Completing the square for Be₂H₄¹¹⁺ as a piece of the body-centred cubic lattice

Nuclei 1–6, of charges 4, 1, 1, 4, 1, 1, are fixed at (0,2,2), (1,1,1), (1,1,3), (2,0,2), (2,2,0) and (2,2,4), in units of 0.5/√3. An electron in ℝ³, at distances r₁, …, r₆ from them, has H = −½Δ − 4/r₁ − 1/r₂ − 1/r₃ − 4/r₄ − 1/r₅ − 1/r₆ in atomic units. We bound its ground energy E from below by an inequality that holds point by point.

Bounds are rounded outwards (lower ones down, upper ones up), and the proved floor on W also leaves a small margin. Gaps, and the percentages of them closed, come from the printed numbers.

For any real vector field F, ‖∇ψ + Fψ‖² ≥ 0 shows that E is at least the infimum of W = V + ½div F − ½|F|², V being H's potential. With unit vectors uᵢ pointing away from the nuclei, div uᵢ = 2/rᵢ. So F = 4u₁ + u₂ + u₃ + 4u₄ + u₅ + u₆ cancels V exactly, but reaches |F| = 12 far away and proves only E ≥ −72.

The point group C₂v makes the sites within {1,4}, {2,3} and {5,6} equivalent. The distances are
site | to 1 | to 2 | to 3 | to 4 | to 5 | to 6
1 | 0 | 0.5 | 0.5 | 0.816 | 0.816 | 0.816
2 | 0.5 | 0 | 0.577 | 0.5 | 0.5 | 0.957
5 | 0.816 | 0.5 | 0.957 | 0.816 | 0 | 1.15

Keep those cusps but let F = Σ fᵢuᵢ weaken with tᵢ = rᵢ/(rᵢ + 0.6). Then V + ½div F = Σ [(fᵢ − Zᵢ)/rᵢ + ½uᵢ·∇fᵢ], Zᵢ being the charges. Tuning the coefficients, and then searching among round ones nearby, gives
f₁ = 4 − 3t₁ − 3t₁² + 2.5t₁(t₂+t₃) + 1.5t₁t₄ + 2.5t₁(t₅+t₆),
f₂ = 1 − 6.5t₂ − 9t₂² + 3.5t₂(t₁+t₄) + 2t₂t₃ + t₂t₅,
f₅ = 1 + t₅ − 3.5t₅² + 1.5t₅t₂ + 0.5t₅t₃ − 2.5t₅t₆,
and the others by symmetry. Far away every t is 1, so Σ fᵢ = 2×9.5 + 2×(−4.5) + 2×(−2) = 6 and W = −18. At some nearer points, in floating point, with W from the two rounded columns before it:
point | all tᵢ | all fᵢ | V + ½div F | ½F² | W
centroid | 0.42 0.35 0.35 0.42 0.52 0.52 | 4.29 −0.91 −0.91 4.29 0.28 0.28 | −20.315 | 1.445 | −21.760
midway 1–2 | 0.29 0.29 0.44 0.51 0.51 0.59 | 4.43 −0.45 −1.88 4.26 0.18 0.11 | −18.496 | 2.287 | −20.783
midway 2–5 | 0.51 0.29 0.56 0.51 0.29 0.63 | 4.34 −0.22 −2.72 4.34 0.74 0.39 | −14.604 | 5.821 | −20.425
midway 2–3 | 0.40 0.32 0.32 0.40 0.54 0.54 | 4.29 −0.75 −0.75 4.29 0.14 0.14 | −21.264 | 0.012 | −21.276
midway 1–5 | 0.40 0.32 0.52 0.54 0.40 0.60 | 4.50 −0.52 −2.42 4.33 0.52 0.29 | −15.268 | 5.928 | −21.196
At a nucleus W stays finite, but can depend on the direction of approach: −20.50 ± 0.43 at 1, −19.46 ± 0.58 at 2 and −17.36 ± 2.91 at 5. The lowest value that a search finds is −21.898, at the distances 0.64, 0.21, 0.78, 0.64, 0.45, 1.2 from the nuclei. Points prove nothing between them, so interval arithmetic covers space, up to symmetry, with about 200000 boxes, and proves W ≥ −21.91 in all of them and beyond. Hence E ≥ −21.91.

W is concave in the coefficients, so tuning them is a convex problem. The proved floors below come from unrounded coefficients, tuned with a penalty on their size and a margin far away to spare boxes; the last column is the optimum without those, on sample points and uncertified. If ten million boxes give no proof, the penalty is raised, and the table counts only the last try. Gaps are measured from the top of −21.217 ≤ E ≤ −21.171, which 13 Sturmian shells give in 1.8 s.
terms in fᵢ | coefficients | E ≥ | gap/(−E) | boxes | time | optimum
tᵢ | 3 | −30.4 | 44% | 5000 | 0.3 s | −30.2
up to tᵢ² | 6 | −27.2 | 28% | 10000 | 0.2 s | −26.9
up to tᵢ⁴ | 12 | −24 | 13% | 50000 | 0.5 s | −23.8
up to tᵢ², tᵢtⱼ | 17 | −21.73 | 2.6% | 900000 | 4.6 s | −21.68
up to tᵢ³, tᵢtⱼ | 20 | −21.45 | 1.3% | 3000000 | 14 s | −21.45
up to tᵢ⁴, tᵢtⱼ, tᵢ²tⱼ, tᵢtⱼ² | 45 | −21.32 | 0.70% | 4000000 | 20 s | −21.25

From the optimum −26.9, two more powers of tᵢ close 54% of the gap, and the products tᵢtⱼ instead close 91%. Leaving out one product and its symmetric partners lowers the optimum −21.68 to −21.86 for t₁t₂ (0.5 apart), but widens the fourth row's optimal gap by under a fifth for t₁t₄ (0.816 apart), t₁t₅ (0.816 apart), t₂t₃ (0.577 apart), t₂t₅ (0.5 apart), t₂t₆ (0.957 apart) or t₅t₆ (1.15 apart).